Second-order bounds on the double occupancy of C4 in o-xylylene

o-Xylylene, C₈H₈, is the planar ring C(CH₂)–C(CH₂)–CH–CH–CH–CH, numbered 1 to 6 in that order, with C7 on C1 and C8 on C2. The ring atoms lie on a circle in the yz plane, with z pointing from its centre to the middle of C1–C2 and numbers increasing from +z towards +y, and outside bonds are radial (120° angles within substituents). Its bonds, and their symmetric copies, are C1–C2 = 1.52, C2–C3 = 1.46, C3–C4 = 1.36, C4–C5 = 1.45, C1–C7 = 1.36 and C–H = 1.09 Å. Ĥ is the Coulomb Hamiltonian of 8 π electrons (48 more are frozen) in 8 orbitals: π₁² π₂² π₃² π₄² of Hartree–Fock (RHF) in cc-pVDZ, and the 4 virtual π combinations closest to the STO-3G space. Its rounded integrals define a finite-basis problem, not the continuum one. Energies are in Eh, with totals counted from E(RHF) = −307.559 Eh. The Fock levels are π₁ −0.504 (18% each on C1 and C2), π₂ −0.387 (19% each on C3 and C6), π₃ −0.386 (21% each on C4 and C5), π₄ −0.261 (22% each on C7 and C8), π₅ 0.143 (21% each on C7 and C8), π₆ 0.299 (20% each on C3 and C6), π₇ 0.301 (21% each on C4 and C5) and π₈ 0.472 (19% each on C1 and C2). Percentages are uncertified weights of orbitals on atoms and, below, of vectors in excitations i → a of the RHF determinant (only the largest are listed).

ψ is the lowest of 900 ¹A₁ states (in C₂v), and A is the double occupancy of C4, n↑n↓ in its atomic π orbital, averaged over its C₂v images. Operators are projected on these states. Atomic orbitals are the valence STO-3G functions, projected on the active orbitals and Löwdin-orthogonalized. Enclose ⟨A⟩ in ψ with a width quadratic in the error of the trial states φ: Ritz vectors in the Hartree–Fock determinant's Krylov spaces. A sharp floor under the second level may be used. Bounds are rounded outwards. Widths are taken from the printed bounds; other table entries, intermediate steps and diagnostics use unrounded values.

As exceptions, shares of the width and ratios quoted in the text come from the printed numbers. The bound s on the sine of φ's angle to ψ is rounded up.

On the ¹A₁ states, verified factorizations give A₋ = 0 ≤ A ≤ A₊ = 1. The second ¹A₁ level (31% π₄² → π₅²), rounded down, is β = 0.146. A verified Cholesky factorization of Ĥ − β plus a rank-one term proves that only ψ lies below it (this step needs the whole matrix, and is not timed below). Let E and a be the means in φ, r = (Ĥ − E)φ, σ = ‖r‖ and f = (A − a)φ. By Temple and Eckart, the sine of φ's angle to ψ is at most s = σ/√(σ² + (β − E)²).

For x ⊥ φ, subtracting [Ĥ, |x⟩⟨φ| − |φ⟩⟨x|] from A leaves ⟨A⟩ unchanged since ψ is an eigenstate (the hypervirial theorem). In φ, the mean becomes a′ = a − 2⟨r, x⟩ and the spread ρ = ‖f − Kx‖, where K is Ĥ − E projected off φ. Splitting ψ along and across φ then puts ⟨A⟩ between a′ ∓ 2sρ + s²(A∓ − a′ ∓ 2σ‖x‖), and solving Kx ≈ f removes the term linear in s.

Krylov 8 has E = −0.1033 and σ = 0.005001, so s = 0.005001/√(0.005001² + 0.2493²) ≈ 0.0201. It has a = 0.172199, ‖f‖ = 0.2553 and ⟨r, f⟩ = 3.25×10⁻⁵. On f, K has mean 0.65012 and root mean square 0.68729, so the best multiple is x = (0.65012/0.68729²) f = 1.38 f, with ρ = 0.2553×√(1 − (0.65012/0.68729)²) ≈ 0.0828. With x minimizing ρ among m vectors f, Kf, …:
m | ms | ρ | ‖x‖ | a′ | 2sρ | lower | upper
0 | – | 0.255 | 0 | 0.172199 | 0.0102 | 0.161 | 0.183
1 | 4 | 0.0828 | 0.351 | 0.172109 | 0.00332 | 0.1687 | 0.1758
2 | 18 | 0.0298 | 0.433 | 0.172146 | 0.00119 | 0.1708 | 0.1737
4 | 32 | 0.00972 | 0.453 | 0.172195 | 0.000390 | 0.1717 | 0.1730
8 | 50 | 0.00103 | 0.458 | 0.172218 | 4.11×10⁻⁵ | 0.17210 | 0.17260
16 | 70 | 1.93×10⁻⁵ | 0.458 | 0.172226 | 7.75×10⁻⁷ | 0.17215 | 0.17257

At m = 16 the bounds are 0.172226 − 7.75×10⁻⁷ − 0.000402×(0.172 + 0.0046) and 0.172226 + 7.75×10⁻⁷ + 0.000402×(0.828 + 0.0046). The two terms in ρ are then 0.37% of the width, against 93% at m = 0. The last x is 25% π₃ → π₅, 9.7% π₁ → π₅ and 9.5% π₄ → π₇, and its largest contributions to a′ − a are 0.00058 (π₃ → π₅), −0.00036 (π₄ → π₇) and −0.00020 (π₁ → π₅).

Diagonalization gives 0.1722261, from which these errors are counted. Each row uses the first m within 15% of its best width (before clipping to A's range), and the last column divides its width by 0.0804, the distance from RHF's 0.2526 to the uncertified true 0.1722 (A₋ or A₊ marks a bound no better than that):
φ | dimension | σ | s | error of a | of the last a′ | width at m = 0 | m used | lower | upper | relative width
RHF | 1 | 0.271 | 0.881 | 0.080 | −0.018 | 1.0 | 2 | A₋ | A₊ | 12
Krylov 2 | 2 | 0.127 | 0.480 | 0.019 | −6.2×10⁻⁵ | 0.63 | 4 | 0.09 | 0.41 | 4.0
Krylov 4 | 4 | 0.0337 | 0.135 | 0.00012 | 3.7×10⁻⁵ | 0.16 | 8 | 0.168 | 0.189 | 0.26
Krylov 6 | 6 | 0.0122 | 0.0488 | 0.00014 | 1.2×10⁻⁵ | 0.053 | 8 | 0.1716 | 0.1744 | 0.035
Krylov 8 | 8 | 0.00500 | 0.0201 | −2.7×10⁻⁵ | −4.7×10⁻⁷ | 0.022 | 16 | 0.17215 | 0.17257 | 0.0052
Krylov 12 | 12 | 0.000600 | 0.00241 | −7.8×10⁻⁵ | <10⁻⁸ | 0.0025 | 16 | 0.1722250 | 0.1722311 | 7.6×10⁻⁵

From Krylov 2 to Krylov 12, s falls 200-fold, the plain width 250-fold and the corrected one 52000-fold. The RHF value, 0.25255482, is first excluded by Krylov 4, and Krylov 12 proves that correlation in this space lowers ⟨A⟩ by 0.0803237 to 0.0803299.